Anticommuting sets for the Ising model in a tilted field on the complete bipartite graph of 2 + 3 sites

Each site has a spin ½ with Pauli matrices X, Y, Z, and a string is a product of these. Enclose the lowest eigenvalue E₀ of
  (a) H = 2Z₁Z₃ + 2Z₁Z₄ + 2Z₁Z₅ + 2Z₂Z₃ + 2Z₂Z₄ + 2Z₂Z₅ − 3X₁ − 3X₂ − 3X₃ − 3X₄ − 3X₅ − Z₁ − Z₂ − Z₃ − Z₄ − Z₅
  (b) H = −Z₁Z₃ − Z₁Z₄ − Z₁Z₅ − Z₂Z₃ − Z₂Z₄ − Z₂Z₅ − 2X₁ − 2X₂ − 2X₃ − 2X₄ − 2X₅ − Z₁ − Z₂ − Z₃ − Z₄ − Z₅

Bounds are rounded outwards (lower ones down, upper ones up). Percentages come from the rounded numbers as printed.

(a) Giving each term its own lowest eigenvalue, E₀ ≥ −32. These terms anticommute:
  Z₁Z₃ with X₁, X₃
  Z₁Z₄ with X₁, X₄
  Z₁Z₅ with X₁, X₅
  Z₂Z₃ with X₂, X₃
  Z₂Z₄ with X₂, X₄
  Z₂Z₅ with X₂, X₅
  X₁ with Z₁
  X₂ with Z₂
  X₃ with Z₃
  X₄ with Z₄
  X₅ with Z₅
A sum Σ aP of mutually anticommuting strings squares to Σ a², so it is at least −√(Σ a²). Splitting the terms into such groups,
  −3X₁ + 2Z₁Z₃ ≥ −√(9 + 4) = −√13
  −3X₂ + 2Z₂Z₄ ≥ −√(9 + 4) = −√13
  −3X₃ + 2Z₂Z₃ ≥ −√(9 + 4) = −√13
  −3X₄ + 2Z₁Z₄ ≥ −√(9 + 4) = −√13
  −3X₅ + 2Z₁Z₅ ≥ −√(9 + 4) = −√13
  −Z₁ − Z₂ − Z₃ − Z₄ − Z₅ + 2Z₂Z₅ ≥ −7 (term by term)
and E₀ ≥ −7 − 5√13 ≥ −25.0278.

Putting a = ⟨P⟩ gives Σ⟨P⟩² ≤ 1 on any such set. These inequalities can be added with weights, even where the sets overlap. The weighted sets
  2 × {X₁, Z₁}
  2 × {X₂, Z₂}
  2 × {X₃, Z₃}
  3 × {Z₁Z₃, X₁}
  1 × {Z₁Z₃, X₃}
  4 × {Z₂Z₃, X₃}
  2 × {X₄, Z₄}
  2 × {Z₁Z₄, X₁}
  2 × {Z₁Z₄, X₄}
  2 × {Z₂Z₄, X₂}
  2 × {Z₂Z₄, X₄}
  2 × {X₅, Z₅}
  4 × {Z₁Z₅, X₅}
  3 × {Z₂Z₅, X₂}
  1 × {Z₂Z₅, X₅}
add up to 4⟨Z₁Z₃⟩² + 4⟨Z₁Z₄⟩² + 4⟨Z₁Z₅⟩² + 4⟨Z₂Z₃⟩² + 4⟨Z₂Z₄⟩² + 4⟨Z₂Z₅⟩² + 7⟨X₁⟩² + 7⟨X₂⟩² + 7⟨X₃⟩² + 6⟨X₄⟩² + 7⟨X₅⟩² + 2⟨Z₁⟩² + 2⟨Z₂⟩² + 2⟨Z₃⟩² + 2⟨Z₄⟩² + 2⟨Z₅⟩² ≤ 34. By Cauchy–Schwarz, with each squared coupling divided by its coefficient in that sum,
  ⟨H⟩² ≤ 34·(4/4 + 4/4 + 4/4 + 4/4 + 4/4 + 4/4 + 9/7 + 9/7 + 9/7 + 9/6 + 9/7 + 1/2 + 1/2 + 1/2 + 1/2 + 1/2) = 3604/7,
so E₀ ≥ −22.6905.

For an upper bound, take these blocks side by side (unnormalized, with Z = 1 on ↑):
  2|↑↑⟩ + |↑↓⟩ + 6|↓↑⟩ + 2|↓↓⟩ on sites 1 and 3, with ⟨X₁⟩ = ⟨X₃⟩ = 28/45, ⟨Z₁⟩ = −7/9, ⟨Z₃⟩ = 7/9, ⟨Z₁Z₃⟩ = −29/45
  2|↑↑⟩ + |↑↓⟩ + 6|↓↑⟩ + 2|↓↓⟩ on sites 2 and 5, with ⟨X₂⟩ = ⟨X₅⟩ = 28/45, ⟨Z₂⟩ = −7/9, ⟨Z₅⟩ = 7/9, ⟨Z₂Z₅⟩ = −29/45
  3|↑⟩ + |↓⟩ on site 4, with ⟨X₄⟩ = 3/5, ⟨Z₄⟩ = 4/5
A term's mean is the product of its parts' means in the blocks. This gives ⟨H⟩ = 2·(−29/45) + 2·(−7/9)·(4/5) + 2·(−7/9)·(7/9) + 2·(−7/9)·(7/9) + 2·(−7/9)·(4/5) + 2·(−29/45) − 3·(28/45) − 3·(28/45) − 3·(28/45) − 3·(3/5) − 3·(28/45) + 7/9 + 7/9 − 7/9 − 4/5 − 7/9 = −7109/405 ≤ −17.5530.

Hence −22.6905 ≤ E₀ ≤ −17.5530, a gap of 29% of the trial energy's depth below the spectrum's mean (at 0). Numerically (uncertified) E₀ ≈ −17.9739, so the lower bound has 92% of the slack. In the numerical ground state the sets have Σ⟨P⟩² ≈ 0.70, 0.70, 0.78, 0.82, 0.81, 0.81, 0.78, 0.82, 0.81, 0.82, 0.81, 0.78, 0.81, 0.82, 0.81. Equality in the bound would need, among other things, ⟨Z₁⟩ ≈ 0.75, ⟨Z₂⟩ ≈ 0.75 and ⟨Z₁Z₃⟩ ≈ −0.75, where that state has −0.41, −0.41 and −0.53.

(b) Term by term, E₀ ≥ −21. Grouping the terms,
  −2X₁ − Z₁ ≥ −√(4 + 1) = −√5
  −2X₂ − Z₂ ≥ −√(4 + 1) = −√5
  −2X₃ − Z₃ ≥ −√(4 + 1) = −√5
  −2X₄ − Z₄ ≥ −√(4 + 1) = −√5
  −2X₅ − Z₅ ≥ −√(4 + 1) = −√5
  −Z₁Z₃ − Z₂Z₃ − Z₁Z₄ − Z₂Z₄ − Z₁Z₅ − Z₂Z₅ ≥ −6 (term by term)
and E₀ ≥ −6 − 5√5 ≥ −17.1804.

The weighted sets
  2 × {X₁, Z₁}
  2 × {X₂, Z₂}
  2 × {X₃, Z₃}
  2 × {Z₁Z₃, X₁}
  2 × {Z₂Z₃, X₃}
  2 × {X₄, Z₄}
  1 × {Z₁Z₄, X₁}
  1 × {Z₁Z₄, X₄}
  1 × {Z₂Z₄, X₂}
  1 × {Z₂Z₄, X₄}
  2 × {X₅, Z₅}
  2 × {Z₁Z₅, X₅}
  2 × {Z₂Z₅, X₂}
add up to 2⟨Z₁Z₃⟩² + 2⟨Z₁Z₄⟩² + 2⟨Z₁Z₅⟩² + 2⟨Z₂Z₃⟩² + 2⟨Z₂Z₄⟩² + 2⟨Z₂Z₅⟩² + 5⟨X₁⟩² + 5⟨X₂⟩² + 4⟨X₃⟩² + 4⟨X₄⟩² + 4⟨X₅⟩² + 2⟨Z₁⟩² + 2⟨Z₂⟩² + 2⟨Z₃⟩² + 2⟨Z₄⟩² + 2⟨Z₅⟩² ≤ 22. By Cauchy–Schwarz,
  ⟨H⟩² ≤ 22·(1/2 + 1/2 + 1/2 + 1/2 + 1/2 + 1/2 + 4/5 + 4/5 + 4/4 + 4/4 + 4/4 + 1/2 + 1/2 + 1/2 + 1/2 + 1/2) = 1111/5,
so E₀ ≥ −14.9064.

For an upper bound, take these blocks side by side:
  4|↑⟩ + |↓⟩ on site 1, with ⟨X₁⟩ = 8/17, ⟨Z₁⟩ = 15/17
  4|↑⟩ + |↓⟩ on site 2, with ⟨X₂⟩ = 8/17, ⟨Z₂⟩ = 15/17
  3|↑⟩ + |↓⟩ on site 3, with ⟨X₃⟩ = 3/5, ⟨Z₃⟩ = 4/5
  3|↑⟩ + |↓⟩ on site 4, with ⟨X₄⟩ = 3/5, ⟨Z₄⟩ = 4/5
  3|↑⟩ + |↓⟩ on site 5, with ⟨X₅⟩ = 3/5, ⟨Z₅⟩ = 4/5
This gives ⟨H⟩ = −(15/17)·(4/5) − (15/17)·(4/5) − (15/17)·(4/5) − (15/17)·(4/5) − (15/17)·(4/5) − (15/17)·(4/5) − 2·(8/17) − 2·(8/17) − 2·(3/5) − 2·(3/5) − 2·(3/5) − 15/17 − 15/17 − 4/5 − 4/5 − 4/5 = −236/17 ≤ −13.8823.

Hence −14.9064 ≤ E₀ ≤ −13.8823, a gap of 7.4% of the trial energy's depth below the spectrum's mean (at 0). Numerically E₀ ≈ −13.9407, so the lower bound has 94% of the slack. In the ground state the sets have Σ⟨P⟩² ≈ 0.99, 0.99, 0.99, 0.75, 0.84, 0.99, 0.75, 0.84, 0.75, 0.84, 0.99, 0.84, 0.75. Equality in the bound would need, among other things, ⟨X₃⟩ ≈ 0.74, ⟨X₄⟩ ≈ 0.74 and ⟨X₅⟩ ≈ 0.74, where that state has 0.61, 0.61 and 0.61.